Replacing the long-range repulsion in a C₁₂H₁₂ non-Kekulé diradical with one hexagon by a short-range lower bound

The molecule is C₁₂H₁₂, with the SMILES [CH2]C=Cc1ccc(C=C)c([CH2])c1. Its 12 carbons, numbered in that order, have one π orbital each, and the 12 bonds are 1–2–…–9, 10–11, 4–12, 7–10 and 10–12. The Hamiltonian is H = −t Σ hᵢⱼ + U Σ nᵢ↑nᵢ↓ + Σ Vᵢⱼ(nᵢ − 1)(nⱼ − 1), where hᵢⱼ = Σσ (c†ᵢσ cⱼσ + h.c.) hops along a bond. Here t = 2.4 eV and U = 8 eV. The geometry is idealized as flat, with bonds of 1.4 Å, regular rings, radial bonds from the rings and 120° angles in the chains; 1–2–3–4, 2–3–4–12 and 10–7–8–9 are trans. The last sum has each pair of atoms once. At r Å apart, Vᵢⱼ is the screened form U/(2√(1 + 0.6117r²)) rounded to 0.01 eV, which at the shortest distances gives 2.70 eV at 1.40 Å, 1.87 eV at 2.42 Å and 1.66 eV at 2.80 Å.

E₀ is the lowest energy of this finite Pariser–Parr–Pople model with 12 π electrons. How much of the repulsion can a short-range model keep, while staying below it as an operator?

Bounds are rounded outwards (lower ones down, upper ones up), and the uniform repulsion W is rounded down. Errors come from the printed numbers.

Up to one-body terms the repulsion is ½Σᵢⱼ Vᵢⱼnᵢnⱼ, with Vᵢᵢ = U. Some of its rows are:
atom 1: 8.00, 2.70, 1.87, 1.31, 1.16, 0.89, 0.78, 0.65, 0.60, 0.82, 0.69, 1.02
atom 2: 2.70, 8.00, 2.70, 1.87, 1.66, 1.16, 0.98, 0.78, 0.72, 1.02, 0.82, 1.31
atom 3: 1.87, 2.70, 8.00, 2.70, 1.87, 1.31, 1.16, 0.89, 0.78, 1.31, 1.02, 1.87
atom 4: 1.31, 1.87, 2.70, 8.00, 2.70, 1.87, 1.66, 1.16, 0.98, 1.87, 1.31, 2.70
atom 5: 1.16, 1.66, 1.87, 2.70, 8.00, 2.70, 1.87, 1.31, 1.16, 1.66, 1.16, 1.87
atom 6: 0.89, 1.16, 1.31, 1.87, 2.70, 8.00, 2.70, 1.87, 1.66, 1.87, 1.31, 1.66

Put xᵢ = nᵢ − 1, so that Σxᵢ = 0; all eigenvalues below are on such neutral vectors. If V − W is positive semidefinite on them, dropping ½x·(V − W)x can only lower the energy. This is Onsager's argument, and it leaves the repulsion W and a one-body potential. The simpler model's ground state, tried in the full H, also gives an upper bound. A uniform on-site W can be as large as V's least eigenvalue, 4.591 eV, whose charge pattern is (0.01, −0.09, 0.15, −0.38, 0.31, −0.34, 0.50, −0.24, 0.09, −0.44, 0.13, 0.30). With W = 4.59 eV, the dropped term's mean in H's numerical ground state is spread over V's eigenvectors as follows.

eigenvalue v | ⟨x²⟩ along it | ½(v − 4.59)⟨x²⟩
4.591 | 0.5996 | 0.0003
4.756 | 0.5073 | 0.042
4.934 | 0.4898 | 0.084
5.056 | 0.4792 | 0.112
5.233 | 0.4529 | 0.146
5.727 | 0.3227 | 0.183
5.846 | 0.2843 | 0.179
6.607 | 0.1949 | 0.197
7.886 | 0.1373 | 0.226
8.592 | 0.0967 | 0.193
11.307 | 0.0565 | 0.190

A small semidefinite program then chooses, for each of three ranges, a W that is positive semidefinite on neutral vectors and makes that mean nearly least, and V − W ⪰ 0 is checked exactly after rounding. The longest-ranged W is not shown. The table has each entry where some W isn't 0.

atom or pair | V | W on-site | W up to one bond
1 | 8.00 | 5.76 | 6.38
2 | 8.00 | 4.38 | 5.39
3 | 8.00 | 5.24 | 5.28
4 | 8.00 | 4.08 | 5.45
5 | 8.00 | 5.09 | 5.92
6 | 8.00 | 4.36 | 5.59
7 | 8.00 | 4.69 | 5.36
8 | 8.00 | 4.17 | 5.72
9 | 8.00 | 5.95 | 6.38
10 | 8.00 | 4.08 | 5.48
11 | 8.00 | 5.97 | 5.98
12 | 8.00 | 5.30 | 5.32
1–2 | 2.70 | 0 | 0.73
2–3 | 2.70 | 0 | 0.23
3–4 | 2.70 | 0 | 0.46
4–5 | 2.70 | 0 | 0.57
4–12 | 2.70 | 0 | 0.44
5–6 | 2.70 | 0 | 0.72
6–7 | 2.70 | 0 | 0.41
7–8 | 2.70 | 0 | 0.44
7–10 | 2.70 | 0 | 0.50
8–9 | 2.70 | 0 | 0.90
10–11 | 2.70 | 0 | 0.59
10–12 | 2.70 | 0 | 0.47

Each interacting model's energy is certified by Barta's inequality in Lieb's cone of spin-reflection-positive states, in about 15 s. The best determinant found, with Sᶻ = 1, gives −20.448 eV, which is 1.874 eV above the last row's upper bound. Errors are measured from that bound, as shares of this correlation energy.

W | largest eigenvalue of V − W | dropped term's mean in H's state | Σ⟨nᵢ↑nᵢ↓⟩ in the simpler model | E₀ ≥ | E₀ ≤ | lower bound's error
none (Hartree) | 11.31 | 9.863 | degenerate | −35.047 | – | 679%
uniform on-site | 6.72 | 1.552 | 1.98 | −23.999 | −22.183 | 89%
on-site | 6.45 | 1.154 | 1.92 | −23.563 | −22.225 | 66%
up to one bond | 4.77 | 0.546 | 1.87 | −22.892 | −22.297 | 30%
up to two bonds | 3.37 | 0.312 | 1.84 | −22.645 | −22.311 | 17%
all of V | 0.00 | 0.000 | 1.81 | −22.323 | −22.322 | –

Cutting V off in the fluctuations x, while keeping the one-body potential, isn't safe. Taking U alone or U and the bonds' Vᵢⱼ as W leaves least eigenvalues of −3.41 and −4.05 eV in V − W, and gives energies of about −18.256 and −22.112 eV, both above E₀.